Cluster expansion of a lattice gas on the strained honeycomb lattice: how to share the energy among clusters

The infinite strained honeycomb lattice has sites (0,0), (0,2), repeated with periods (1,3) and (−1,3), with metric R² = 4x² + y². Each site has an occupation n = 0 or 1, and H = Σ V nᵢnⱼ + Σ W nᵢnⱼnₖ − Σ μ nᵢ, counting each pair once, with couplings labelled by symmetry class. W acts on every image of the triangle (1,−1), (0,0), (0,2) (2 per site).

class | R² | example | pairs per site
1 | 4 | (0,0) to (0,2) | 1/2
2 | 5 | (1,−1) to (0,0) | 1

Bound the ground-state energy per site, E₀, for (V₁, V₂, W, μ) = (−5, 1, 1, 1), (3, 1, 1, 5) and (3, 2, 1, 9).

With spatial averages θ = ⟨n⟩, P = ⟨nᵢnⱼ⟩ and T = ⟨nᵢnⱼnₖ⟩, the energy per site is E = (1/2)V₁P₁ + V₂P₂ + 2WT − μθ. If a cluster's energy ε averages to E over its symmetry images, then E₀ ≥ min ε. Equal shares divide each coefficient by the number of such terms in the cluster. Optimized shares, from a linear program, move weight between terms that are congruent under the lattice's symmetries. Consistent marginals also allow differences of congruent products that are not in H, which average to zero too. Every bound is checked exactly on all states. The clusters need not be nested, and a site's letter also stands for its value.

sites | cluster | terms in θ, P₁, P₂, T | states up to symmetry
4 | a (1,−1), b (0,0), c (0,2), d (1,3) | 4, 1, 2, 2 | 10
6 | a (1,−1), b (0,0), c (2,0), d (0,2), e (2,2), f (1,3) | 6, 2, 4, 4 | 24
8 | a (1,−3), b (1,−1), c (0,0), d (2,0), e (0,2), f (2,2), g (1,3), k (1,5) | 8, 4, 4, 8 | 88
10 | a (−1,−1), b (1,−1), c (3,−1), d (0,0), e (2,0), f (0,2), g (2,2), k (−1,3), l (1,3), m (3,3) | 10, 2, 8, 8 | 288
12 | a (1,−3), b (−1,−1), c (1,−1), d (3,−1), e (0,0), f (2,0), g (0,2), k (2,2), l (−1,3), m (1,3), o (3,3), p (1,5) | 12, 4, 8, 12 | 1120

The 4-site cluster can be checked by hand. The table below lists its states up to symmetry, with their sums of the terms in θ, P₁, P₂, T, and their energies.
For (−5, 1, 1, 1), equal shares for (θ, P₁, P₂, T) are (−1/4, −5/2, 1/2, 1), which gives ε₁ ≥ −3. Adding −(5/8)(a + d) + (5/8)(b + c), which averages to 0, gives ε₁′ ≥ −7/4.
For (3, 1, 1, 5), equal shares are (−5/4, 3/2, 1/2, 1), which gives ε₂ ≥ −13/4. Adding (3/4)(a + d) − (3/4)(b + c), which averages to 0, gives ε₂′ ≥ −5/2.
For (3, 2, 1, 9), equal shares are (−9/4, 3/2, 1, 1), which gives ε₃ ≥ −23/4. Adding (11/12)(a + d) − (11/12)(b + c), which averages to 0, gives ε₃′ ≥ −29/6.

abcd | sums of its terms | 4ε₁ | 8ε₁′ | 4ε₂ | 2ε₂′ | 4ε₃ | 6ε₃′
0000 | 0, 0, 0, 0 | 0 | 0 | 0 | 0 | 0 | 0
0001 | 1, 0, 0, 0 | −1 | −7 | −5 | −1 | −9 | −8
0010 | 1, 0, 0, 0 | −1 | 3 | −5 | −4 | −9 | −19
0011 | 2, 0, 1, 0 | 0 | 0 | −8 | −4 | −14 | −21
0101 | 2, 0, 0, 0 | −2 | −4 | −10 | −5 | −18 | −27
0110 | 2, 1, 0, 0 | −12 | −14 | −4 | −5 | −12 | −29
0111 | 3, 1, 1, 1 | −7 | −9 | −3 | −3 | −13 | −25
1001 | 2, 0, 0, 0 | −2 | −14 | −10 | −2 | −18 | −16
1011 | 3, 0, 1, 0 | −1 | −7 | −13 | −5 | −23 | −29
1111 | 4, 1, 2, 2 | −2 | −4 | −2 | −1 | −14 | −21

For (−5, 1, 1, 1), take particles only where x ≡ 0 mod 2 (4-site cell). Its moments (θ, P₁, P₂, T) are (1/2, 1/2, 0, 0), so E₀ ≤ −7/4. The table gives a lowest state of each cluster under equal shares, and its lower bounds. Gaps, in brackets, are relative to the ordering energy (a uniformly random configuration’s energy minus this one’s), −5/8 + 7/4 = 9/8. Consistent marginals gain nothing over optimized shares on these clusters.

sites | lowest state | equal | optimized
4 | 0110 | −3 (111%) | −7/4
6 | 011110 | −19/6 (126%) | −7/4
8 | 10111101 | −2 (22%) | −7/4
10 | 0001111000 | −29/10 (102%) | −7/4
12 | 111100001111 | −23/12 (15%) | −7/4

So E₀ = −7/4. On 4 sites equal shares pick 0110, which, averaged over the cluster's symmetries, gives ⟨b⟩ = 1 but ⟨a⟩ = 0, although these are congruent.

For (3, 1, 1, 5), take particles only where y ≡ 2 mod 3 (2-site cell). Its moments are (1/2, 0, 0, 0), so E₀ ≤ −5/2. Gaps, in brackets, are relative to the ordering energy, −13/8 + 5/2 = 7/8. Consistent marginals gain nothing over optimized shares on these clusters.

sites | lowest state | equal | optimized
4 | 1011 | −13/4 (86%) | −5/2
6 | 100111 | −17/6 (38%) | −5/2
8 | 10111101 | −3 (57%) | −5/2
10 | 1110011111 | −7/2 (114%) | −5/2
12 | 110111001111 | −25/8 (71%) | −5/2

So E₀ = −5/2.

For (3, 2, 1, 9), take vacancies only where y ≡ 0, 5 mod 9 (6-site cell). Its moments are (2/3, 1/3, 1/3, 0), so E₀ ≤ −29/6. Gaps, in brackets, are relative to the ordering energy, −27/8 + 29/6 = 35/24. Consistent marginals gain nothing over optimized shares on these clusters.

sites | lowest state | equal | optimized
4 | 1011 | −23/4 (63%) | −29/6
6 | 100111 | −5 (11%) | −29/6
8 | 10111101 | −6 (80%) | −29/6
10 | 1110011111 | −31/5 (94%) | −29/6
12 | 110111001111 | −47/8 (71%) | −29/6

So E₀ = −29/6.

The linear programs for the two largest clusters took 0.1 s on 10 sites and 0.4 s on 12 sites.